Dicke model of 20 + 4 qubits with a diamagnetic term

Qubits with Pauli matrices X, Y, Z form groups of N = 20 and 4, and Σₛ sums over group s. They couple to an untruncated mode through q = a + a† and yₛ = ΣₛXᵢ/√Nₛ. In units of a's quantum,
H = a†a + Σ₁Zᵢ + 2Σ₂Zᵢ + 0.1q² + 0.6qy₁ + 0.5qy₂.
Enclose the ground energy E over all spin sectors, and ⟨q²⟩.

Bounds and percentage ranges are rounded outwards (lower ends down, upper ends up), and product states' energies are rounded up. Gaps and percentage errors come from the printed numbers.

With |A|² = A†A, a†a = |a − a†|²/4 + q²/4 − 1/2, so the commuting coordinates x = (q, y₁, y₂) have the potential xᵀKx/4, with K = [1.4, 1.2, 1; 1.2, 0, 0; 1, 0, 0]. The qubits' splittings are Δ = 2, 4. If each group were an oscillator (Holstein–Primakoff), the squared frequencies would be the eigenvalues of diag(1, 2, 4)(K + diag(0, 2, 4)), so z³ − 21.4z² + 85.12z − 27.52 = 0 and z ≈ 0.354, 4.77, 16.3. The unrounded roots estimate E as (Σ√z − 7)/2 − 28 ≈ −28.09307. A product state with ⟨X⟩ = 0, 0, and each mode in its best Gaussian state, gives E ≤ −27.9083. Ritz's method on 2480 permutation-symmetric states about it gives E ≤ −28.0898, a gain of C ≈ 0.182.

From below, subtract |A|²/4 for one operator A on each mode and each qubit, as if the ground state were a Gaussian in x.
For a: A = (a − a†) + 0.93q + 0.43y₁ + 0.21y₂. Its commutator leaves (0.93 − 1)/2 = −0.035.
For a qubit of group 1: A = −icY + 1.43(X − y₁/√20) + (0.6q + 1.36y₁ − 0.02y₂)/√20. Its own X has the weight 1.43 + (1.36 − 1.43)/20 = 1.4265, so c = 2/1.4265 ≈ 1.40203 makes the commutator supply Z. In the sum over the group, Σ(X − y/√N)² = N − y² and its cross terms cancel, so the group costs 20(c² + 1.43²)/4 ≤ 20.053.
For a qubit of group 2: A = −icY + 2.02(X − y₂/√4) + (0.41q − 0.03y₁ + 2y₂)/√4. Its own X has the weight 2.02 + (2 − 2.02)/4 = 2.015, so c = 4/2.015 ≈ 1.9851, and the cost is 4(c² + 2.02²)/4 ≤ 8.0211.
Let W's rows be the linear forms in x that end each A. What is left of K is
K + diag(0, 1.43², 2.02²) − WᵀW = [0.007, −0.0036, −0.0033; −0.0036, 0.0095, −0.0031; −0.0033, −0.0031, 0.0359].
That is positive semidefinite, with the nonzero pivots 0.0070, 0.0076, 0.031, so E ≥ −0.035 − 20.053 − 8.0211 = −28.1091.

With more digits, and with parts of W left out:
restriction | lower bound | gap/C | time
no x in the mode's A (adiabatic) | −28.501 | 2.3 | 20 ms
W diagonal | −29.515 | 7.8 | 20 ms
no q in the qubits' A | −28.448 | 2.0 | 10 ms
no y in the mode's A | −28.170 | 0.44 | 10 ms
no restriction | −28.0914 | 0.0088 | 10 ms
The oscillator estimate is too low by 0.91% to 1.8% of C.

Re-optimized squares give H + 0.05q² ≥ −28.0265 and H − 0.01q² ≥ −28.106. Subtracting E ≤ −28.0898 and dividing shows 1.266 ≤ ⟨q²⟩ ≤ 1.62 in the ground state, where a's vacuum has 1.

With one thing changed, and C taken afresh in each row:
change | product state's ⟨X⟩ | its energy | oscillator estimate | E | gap/C
mode–qubit couplings × 0.25 | 0, 0 | −27.9083920 | −27.9170280 | [−27.9170267, −27.9170247] | 2.3e-4
× 0.5 | 0, 0 | −27.908392 | −27.944448 | [−27.944412, −27.944385] | 7.5e-4
× 0.75 | 0, 0 | −27.90839 | −27.99661 | [−27.99635, −27.99614] | 0.0024
× 1.5 | 0.773, 0.75 | −30.706 | unstable | [−31.089, −30.817] | 2.5
× 2 | 0.935, 0.926 | −43.731 | unstable | [−44.021, −43.765] | 7.5
each N × 4 | 0, 0 | −111.90839 | −112.09307 | [−112.09263, −112.09222] | 0.0022
each N × 20 | 0, 0 | −559.908392 | −560.093065 | [−560.092982, −560.092893] | 4.8e-4